One electron on the bare nuclei of C₅H₇NO (SMILES O=C=NC1CCC1)

The 14 nuclei of C₅H₇NO are fixed by this idealized Z-matrix, in bohr and degrees:
O1
C2 O1 2.2
N3 C2 2.2 O1 180
C4 N3 2.75 C2 113.5
C5 C4 2.95 N3 112 C2 98
C6 C5 2.9 C4 87 N3 136
C7 C6 2.9 C5 87.5 C4 −25
H8 C4 2.1 N3 116 C2 −37
H9 C5 2.05 C4 115 N3 22
H10 C5 2.05 C4 115.5 N3 −107
H11 C6 2.05 C5 116 C4 −143
H12 C6 2.05 C5 114 C4 89
H13 C7 2.05 C4 115 N3 −23
H14 C7 2.05 C4 115.5 N3 105
One nonrelativistic electron in ℝ³ has H = −½Δ − Σ Zᵢ/rᵢ in atomic units. We enclose the deepest levels of this ion, C₅H₇NO⁵¹⁺.

Bounds are rounded outwards (lower ones down, upper ones up). Percentages come from the printed numbers.

Near a nucleus Z, the other 13 attract by Φ + U₁ + U₂ + …, where the multipole Uₗ has the angular mean square (Mₗrˡ)²/(2l+1), so M₁ is the field. Its 1s level should be near e = −Z²/2 − Φ. Distances are shown rounded, but all sums use them unrounded.
O1: Φ = 6/2.2 + 7/4.4 + 6/6.05 + 6/7.64 + 6/9.89 + 6/8.70 + 1/6.09 + 1/7.96 + 1/7.86 + 1/11.5 + 1/10.7 + 1/9.27 + 1/9.69 ≈ 8.200, so e ≈ −40.200. The fields, 1.2 from C2, 0.36 from N3, 0.16 from C4, 0.10 from C5 and 9 more, combine to M₁ = 2.05; M₂ = 0.692 and M₃ = 0.279.
C2: Φ = 8/2.2 + 7/2.2 + 6/4.15 + 6/5.96 + 6/8.01 + 6/6.63 + 1/4.72 + 1/6.26 + 1/6.65 + 1/9.59 + 1/9.04 + 1/7.07 + 1/7.73 ≈ 11.934, so e ≈ −29.934. The fields, 1.7 from O1, 1.4 from N3, 0.35 from C4, 0.17 from C5 and 9 more, combine to M₁ = 0.702; M₂ = 1.48 and M₃ = 0.050.
N3: Φ = 8/4.4 + 6/2.2 + 6/2.75 + 6/4.73 + 6/6.34 + 6/4.66 + 1/4.13 + 1/4.97 + 1/6.03 + 1/7.78 + 1/7.63 + 1/4.89 + 1/5.94 ≈ 11.473, so e ≈ −35.973. The fields, 1.2 from C2, 0.79 from C4, 0.41 from O1, 0.28 from C7 and 9 more, combine to M₁ = 1.53; M₂ = 0.717 and M₃ = 0.341.
C4: Φ = 8/6.05 + 6/4.15 + 7/2.75 + 6/2.95 + 6/4.03 + 6/2.91 + 1/2.1 + 1/4.24 + 1/4.26 + 1/5.83 + 1/4.98 + 1/4.21 + 1/4.22 ≈ 12.694, so e ≈ −30.694. The fields, 0.93 from N3, 0.71 from C7, 0.69 from C5, 0.37 from C6 and 9 more, combine to M₁ = 0.928; M₂ = 0.396 and M₃ = 0.254.
C5: Φ = 8/7.64 + 6/5.96 + 7/4.73 + 6/2.95 + 6/2.9 + 6/4.01 + 1/4.29 + 2×1/2.05 + 1/4.22 + 1/4.18 + 1/4.99 + 1/5.81 ≈ 11.193, so e ≈ −29.193. The fields, 0.71 from C6, 0.69 from C4, 0.37 from C7, 0.31 from N3 and 9 more, combine to M₁ = 1.49; M₂ = 0.241 and M₃ = 0.201.
C6: Φ = 8/9.89 + 6/8.01 + 7/6.34 + 6/4.03 + 2×6/2.9 + 1/5.04 + 2×1/4.15 + 1/4.21 + 2×1/2.05 + 1/4.22 ≈ 10.421, so e ≈ −28.421. The fields, 0.71 from C5, 0.71 from C7, 0.37 from C4, 0.24 from H11 and 9 more, combine to M₁ = 1.61; M₂ = 0.281 and M₃ = 0.201.
C7: Φ = 8/8.70 + 6/6.63 + 7/4.66 + 6/2.91 + 6/4.01 + 6/2.9 + 1/4.20 + 1/4.99 + 1/5.80 + 1/4.23 + 1/4.15 + 2×1/2.05 ≈ 11.019, so e ≈ −29.019. The fields, 0.71 from C6, 0.71 from C4, 0.37 from C5, 0.32 from N3 and 9 more, combine to M₁ = 1.56; M₂ = 0.251 and M₃ = 0.206.

Cutting space into disjoint balls and their exterior, with Neumann conditions, lowers every level. For a nucleus alone in a ball of radius d, the slopes of hydrogen's regular s and p solutions at Zd give floors, in units of Z²: O (d = 1) has its first two levels above −0.501×64 and −0.159×64; N (d = 0.8) has its first two levels above −0.503×49 and −0.181×49; C (d = 0.8) has its first two levels above −0.509×36 and −0.193×36; H (d = 0.6) has no level under −2.557. In C4's ball the others attract by at most Σ Z/(distance − 0.8) ≈ 8/5.25 + 6/3.35 + 7/1.95 + 6/2.15 + 6/3.23 + 6/2.11 + 1/1.3 + 1/3.44 + 1/3.46 + 1/5.03 + 1/4.18 + 1/3.41 + 1/3.42, which rounds up to 16.8. The exterior's potential is harmonic, so it is lowest on some ball's surface. For each ball, here are that attraction, the floors under its first two levels, and the floor under the potential on its surface.
ball | others | first | second | surface
O1 | 11.6 | −43.7 | −21.8 | −19.6
C2 | 16.7 | −35.1 | −23.7 | −24.2
N3 | 15.3 | −40.0 | −24.2 | −24.1
C4 | 16.8 | −35.2 | −23.8 | −24.3
C5 | 14.6 | −33.0 | −21.6 | −22.1
C6 | 13.6 | −32.0 | −20.6 | −21.1
C7 | 14.4 | −32.8 | −21.4 | −21.9
H8 (the worst H) | 14.8 | −17.4 | – | −16.5
So at most 7 levels lie under ρ = −24.3, set by C4's surface, and the ground energy is at least −43.7, against −1352 for the united atom.

With that count, Temple's lower bound lies about σ²/(−24.3 − e) under the energy of a trial function with variance σ². A plain 1s has σ² ≈ M₁²/Z² + 9M₂²/2Z⁴ + 45M₃²/Z⁶. The factor 1 + Σ Uₗ(1/(lZ²) + r/((l+1)Z)), over l ≤ L, cancels those multipoles and gains about 9M₁²/4Z⁴ + 15M₂²/2Z⁶ + 525M₃²/8Z⁸.
O1: σ² ≈ 2.05²/64 + 0.692²/910 + 0.279²/5825 ≈ 0.066, and with every remainder bounded it is at most 0.067, costing 0.067/15.9 = 0.0042. Polarizing gains 0.0023 + 1.4×10⁻⁵ + 3.0×10⁻⁷, and leaves σ² ≤ 0.00078, 6.6×10⁻⁵, 4.6×10⁻⁵ for L = 1, 2, 3.
C2: σ² ≈ 0.702²/36 + 1.48²/288 + 0.050²/1037 ≈ 0.021, and with every remainder bounded it is at most 0.023, costing 0.023/5.63 = 0.0041. Polarizing gains 0.00086 + 0.00035 + 9.8×10⁻⁸, and leaves σ² ≤ 0.0083, 0.00018, 0.00018 for L = 1, 2, 3.
N3: σ² ≈ 1.53²/49 + 0.717²/534 + 0.341²/2614 ≈ 0.049, and with every remainder bounded it is at most 0.050, costing 0.050/11.7 = 0.0043. Polarizing gains 0.0022 + 3.3×10⁻⁵ + 1.3×10⁻⁶, and leaves σ² ≤ 0.0011, 0.00011, 4.6×10⁻⁵ for L = 1, 2, 3.
C4: σ² ≈ 0.928²/36 + 0.396²/288 + 0.254²/1037 ≈ 0.025, and with every remainder bounded it is at most 0.025, costing 0.025/6.39 = 0.0039. Polarizing gains 0.0015 + 2.5×10⁻⁵ + 2.5×10⁻⁶, and leaves σ² ≤ 0.00062, 0.00011, 2.6×10⁻⁵ for L = 1, 2, 3.
C5: σ² ≈ 1.49²/36 + 0.241²/288 + 0.201²/1037 ≈ 0.062, and with every remainder bounded it is at most 0.063, costing 0.063/4.89 = 0.013. Polarizing gains 0.0039 + 9.3×10⁻⁶ + 1.6×10⁻⁶, and leaves σ² ≤ 0.00055, 0.00019, 0.00014 for L = 1, 2, 3.
C6: σ² ≈ 1.61²/36 + 0.281²/288 + 0.201²/1037 ≈ 0.072, and with every remainder bounded it is at most 0.073, costing 0.073/4.12 = 0.018. Polarizing gains 0.0045 + 1.3×10⁻⁵ + 1.6×10⁻⁶, and leaves σ² ≤ 0.00077, 0.00023, 0.00018 for L = 1, 2, 3.
C7: σ² ≈ 1.56²/36 + 0.251²/288 + 0.206²/1037 ≈ 0.068, and with every remainder bounded it is at most 0.068, costing 0.068/4.72 = 0.014. Polarizing gains 0.0042 + 1.0×10⁻⁵ + 1.7×10⁻⁶, and leaves σ² ≤ 0.00063, 0.00021, 0.00016 for L = 1, 2, 3.

Lehmann's method treats the 7 functions together: if (H−λ)(H−ρ) is negative on the span of m of them, m levels lie between λ and ρ. Terms between sites are bounded by Cauchy–Schwarz. This and Ritz's upper bounds take 1.1 s of interval arithmetic. The table has each level's enclosure without polarization, its widths before rounding as L grows, and the best enclosure.
level | near | L=0 | widths at L=1, 2, 3 | best | width/Φ
1 | O1 | [−40.2047, −40.2004] | 5×10⁻⁵, 4×10⁻⁶, 3×10⁻⁶ | [−40.202776, −40.202773] | 4×10⁻⁵%
2 | N3 | [−35.9772, −35.9729] | 9×10⁻⁵, 9×10⁻⁶, 4×10⁻⁶ | [−35.975213, −35.975208] | 4×10⁻⁵%
3 | C4 | [−30.6980, −30.6940] | 0.0001, 2×10⁻⁵, 4×10⁻⁶ | [−30.695579, −30.695574] | 4×10⁻⁵%
4 | C2 | [−29.9378, −29.9337] | 0.001, 4×10⁻⁵, 4×10⁻⁵ | [−29.93505, −29.93500] | 0.0004%
5 | C5 | [−29.206, −29.192] | 0.0001, 3×10⁻⁵, 3×10⁻⁵ | [−29.19641, −29.19638] | 0.0003%
6 | C7 | [−29.033, −29.018] | 0.0001, 4×10⁻⁵, 3×10⁻⁵ | [−29.02281, −29.02277] | 0.0004%
7 | C6 | [−28.439, −28.421] | 0.0002, 5×10⁻⁵, 4×10⁻⁵ | [−28.42564, −28.42560] | 0.0004%

The C levels spread over at least 2.26, from C4 up to C6. To more digits C6's e is in [−28.4210756, −28.4210755], so level 7 lies between 0.00452 and 0.00457 below it. The balls' −43.7 was 8.7% too low.